Spectral gap of wires joined as an octahedron

The wires are AB, AC, AD, BC, BD, BF, CE, CF, DE, EF of length 1; AE, DF of length 2. The Hamiltonian is −d²/dx², with ψ continuous and outgoing slopes that add up to zero at each vertex, so λ₁ = 0. Bound the gap λ₂. Does deleting a wire raise it or lower it?

Bounds are rounded outwards (lower ones down, upper ones up). Percentages and ratios come from the printed bounds.

The closed walk AEFDECFBDACBA uses every wire once, so the graph can be cut open into a ring of length 14: λ₂ ≥ π²/49 ≥ 0.201.

From above, take ψ linear on each wire, with A = 9, B = 1, C = −1, D = 2, E = −2, F = −9.

wire | ℓ | ∫ψ′² | ∫ψ | ∫ψ²
AB | 1 | 64 | 5 | 91/3
AC | 1 | 100 | 4 | 73/3
AD | 1 | 49 | 11/2 | 103/3
AE | 2 | 121/2 | 7 | 134/3
BC | 1 | 4 | 0 | 1/3
BD | 1 | 1 | 3/2 | 7/3
BF | 1 | 100 | −4 | 73/3
CE | 1 | 1 | −3/2 | 7/3
CF | 1 | 64 | −5 | 91/3
DE | 1 | 16 | 0 | 4/3
DF | 2 | 121/2 | −7 | 134/3
EF | 1 | 49 | −11/2 | 103/3
all | 14 | 569 | 0 | 821/3

Its mean is zero, so λ₂ ≤ 569/(821/3) = 1707/821 ≤ 2.080.

On all such functions, ∫ψ′² − 1.8∫ψ² has the diagonal (0.5, 1.6, 1.6, 0.5, 0.5, 0.5) and the off-diagonals −1.3 for ℓ = 1 and −1.1 for ℓ = 2. Of its pivots 0.500, −1.78, 10.5, 1.86, 1.46, 0.876, one is negative, so these functions' gap exceeds 1.8. The rest of a general ψ vanishes at the vertices, adds its energy without a cross term, and costs at least π²/4. By Cauchy–Schwarz, 1/λ₂ ≤ 1/1.8 + 4/π², so λ₂ ≥ 1.040. Dividing the wires into equal elements, the same two arguments give:

length | nodes | lower | upper | width/upper | time
1 | 8 | 1.36 | 1.59 | 14% | 1 ms
1/2 | 22 | 1.402 | 1.455 | 3.6% | 1 ms
1/4 | 50 | 1.409 | 1.423 | 0.98% | 3 ms
1/8 | 106 | 1.4114 | 1.4147 | 0.23% | 7 ms

On a wire of length ℓ, a solution of energy k² is fixed by its end values, which allows an exact count. The number of levels below k² is Σ⌊kℓ/π⌋ plus the number of negative Gaussian pivots of the vertex matrix with diagonal Σ cot kℓ and off-diagonals −1/sin kℓ.

Here every kℓ is below π, so only the pivots count.

k | pivots, A to F | count
1.1882 | 0.166, −5.39, 6.72, 1.39, 1.45, 0.0024 | 1
1.1883 | 0.165, −5.42, 6.71, 1.39, 1.45, −6.2×10⁻⁵ | 2

The count alone gives 1.41181 ≤ λ₂ ≤ 1.41206, and its lower bound is 7.0 times the first one.

Deleting a wire removes both a connection and some length. The same count is repeated for each wire.

deleted | trial ψ at its vertices | new λ₂ ≥ | new λ₂ ≤ | change of midpoint
AE | 9, −2 | 1.6288 | 1.6289 | +15%
DF | 2, −9 | 1.6288 | 1.6289 | +15%
AC | 9, −1 | 1.2593 | 1.2594 | −11%
BF | 1, −9 | 1.2593 | 1.2594 | −11%
AB | 9, 1 | 1.2237 | 1.2238 | −13%
CF | −1, −9 | 1.2237 | 1.2238 | −13%
AD | 9, 2 | 1.1270 | 1.1271 | −20%
EF | −2, −9 | 1.1270 | 1.1271 | −20%
DE | 2, −2 | 1.1672 | 1.1673 | −17%
BC | 1, −1 | 1.3825 | 1.3826 | −2.1%
BD | 1, 2 | 1.3641 | 1.3642 | −3.4%
CE | −1, −2 | 1.3641 | 1.3642 | −3.4%

Among these, the largest rise is 15%, for AE or DF, and the largest fall is 20%, for AD or EF.